The best order of 9 unequal ions in a linear harmonic trap

9 classical particles move on the x axis: 4 of kind A (charge q = 1, trap energy 0.5x² − 0.1x), 3 of kind B (charge q = 1, trap energy 0.5x² − 0.2x) and 2 of kind C (charge q = 2, trap energy x²). A pair at distance r adds qq′/r. Find the order in the ground state, and enclose its energy E₀.

Bounds, including the cost of other orders, are rounded outwards (lower ones down, upper ones up), and the closest rival's energy down and its slack up. Percentages come from the printed bounds.

In a fixed order each pair energy is convex in x′ − x, so it lies above its tangent at trial positions, a constant force qq′/r². The particles then decouple. With G the net force on one from the others and the linear term, minimizing kx²/2 − Gx, where k = q, gives E ≥ E_trial − Σ (kx − G)²/(2k) for that whole order. Take AACCAABBB at −2.84, −2.05, −1.2, −0.24, 0.51, 1.09, 1.7, 2.35, 3.12. For each later particle, a row gives the distance, the pair energy and the force on that particle.
A₁ | 0.79, 1.2658, 1.602 | 1.64, 1.2195, 0.744 | 2.6, 0.7692, 0.296 | 3.35, 0.2985, 0.089 | 3.93, 0.2545, 0.065 | 4.54, 0.2203, 0.049 | 5.19, 0.1927, 0.037 | 5.96, 0.1678, 0.028
A₂ | 0.85, 2.3529, 2.768 | 1.81, 1.105, 0.61 | 2.56, 0.3906, 0.153 | 3.14, 0.3185, 0.101 | 3.75, 0.2667, 0.071 | 4.4, 0.2273, 0.052 | 5.17, 0.1934, 0.037
C₃ | 0.96, 4.1667, 4.34 | 1.71, 1.1696, 0.684 | 2.29, 0.8734, 0.381 | 2.9, 0.6897, 0.238 | 3.55, 0.5634, 0.159 | 4.32, 0.463, 0.107
C₄ | 0.75, 2.6667, 3.556 | 1.33, 1.5038, 1.131 | 1.94, 1.0309, 0.531 | 2.59, 0.7722, 0.298 | 3.36, 0.5952, 0.177
A₅ | 0.58, 1.7241, 2.973 | 1.19, 0.8403, 0.706 | 1.84, 0.5435, 0.295 | 2.61, 0.3831, 0.147
A₆ | 0.61, 1.6393, 2.687 | 1.26, 0.7937, 0.63 | 2.03, 0.4926, 0.243
B₇ | 0.65, 1.5385, 2.367 | 1.42, 0.7042, 0.496
B₈ | 0.77, 1.2987, 1.687
particle | G | kx | slack
A₁ | −2.81 | −2.84 | 0.000450
A₂ | −2.09 | −2.05 | 0.000800
C₃ | −2.397 | −2.4 | 2.25×10⁻⁶
C₄ | −0.447 | −0.48 | 0.000272
A₅ | 0.461 | 0.51 | 0.00120
A₆ | 1.191 | 1.09 | 0.00510
B₇ | 1.619 | 1.7 | 0.00328
B₈ | 2.351 | 2.35 | 5.00×10⁻⁷
B₉ | 3.122 | 3.12 | 2.00×10⁻⁶
The rows' pair energies sum to 4.3883 + 4.8544 + 7.9258 + 6.5688 + 3.491 + 2.9256 + 2.2427 + 1.2987, and the trap adds 16.3242. The minimum for AACCAABBB is therefore in [50.008, 50.020].

trial for AACCAABBB | lower | upper | gap/E₀
equal spacing 0.7 from −2.5, matched to the equilibrium | 38 | 52 | 28%
equilibrium rounded to 0.1 | 48.7 | 50.1 | 2.8%
equilibrium rounded to 0.01 | 50.008 | 50.020 | 0.024%
equilibrium rounded to 0.001 | 50.01870 | 50.01893 | 0.00046%

The closest rival, ACACAABBB, taken at −2.79, −1.8, −0.98, −0.22, 0.52, 1.1, 1.7, 2.35, 3.12, has the unbalanced forces −0.032, 0.092, −0.067, −0.017, 0.002, −0.007, 0.028, 0.016, 0.006, so it can't go below its energy less its slack, 50.0727 − 0.0056 = 50.0671. Certifying all 1260 orders at their equilibria, in interval arithmetic, took 3.3 s. The table has the lowest 14 and the highest two.
rank | order | spacings | E, at least
1 | AACCAABBB | 0.78, 0.85, 0.96, 0.75, 0.58, 0.60, 0.65, 0.77 | 50.01891
2 | ACACAABBB | 1.00, 0.81, 0.76, 0.74, 0.58, 0.60, 0.65, 0.77 | 50.0723
3 | ACCAAABBB | 1.00, 1.01, 0.75, 0.57, 0.57, 0.60, 0.65, 0.77 | 50.0729
4 | AACACABBB | 0.78, 0.85, 0.77, 0.75, 0.76, 0.61, 0.66, 0.77 | 50.0776
5 | AACCABABB | 0.78, 0.85, 0.96, 0.75, 0.58, 0.60, 0.65, 0.77 | 50.0789
6 | AAACCABBB | 0.77, 0.66, 0.78, 0.94, 0.77, 0.62, 0.66, 0.77 | 50.1090
7 | ACACABABB | 1.00, 0.81, 0.76, 0.74, 0.58, 0.59, 0.65, 0.77 | 50.132
8 | ACCAABABB | 1.00, 1.01, 0.75, 0.57, 0.57, 0.59, 0.65, 0.77 | 50.132
9 | AACCBAABB | 0.78, 0.85, 0.96, 0.75, 0.58, 0.60, 0.65, 0.77 | 50.137
10 | AACACBABB | 0.78, 0.85, 0.77, 0.75, 0.76, 0.61, 0.66, 0.77 | 50.138
11 | AACCABBAB | 0.78, 0.85, 0.96, 0.75, 0.59, 0.60, 0.64, 0.77 | 50.143
12 | ACAACABBB | 0.99, 0.80, 0.59, 0.73, 0.76, 0.61, 0.66, 0.77 | 50.164
13 | AAACCBABB | 0.77, 0.66, 0.78, 0.94, 0.77, 0.61, 0.66, 0.78 | 50.170
14 | ACCABAABB | 1.00, 1.01, 0.75, 0.57, 0.57, 0.59, 0.65, 0.77 | 50.189
1259 | BBABAAACC | 0.75, 0.63, 0.58, 0.55, 0.54, 0.55, 0.74, 1.08 | 53.18
1260 | BBBAAAACC | 0.75, 0.63, 0.57, 0.55, 0.54, 0.55, 0.74, 1.08 | 53.24
The first equilibrium's energy is at most 50.01892. So 50.01891 ≤ E₀ ≤ 50.01892, and the ground state is AACCAABBB. Any other order costs at least 0.053 more, about 0.11% of E₀.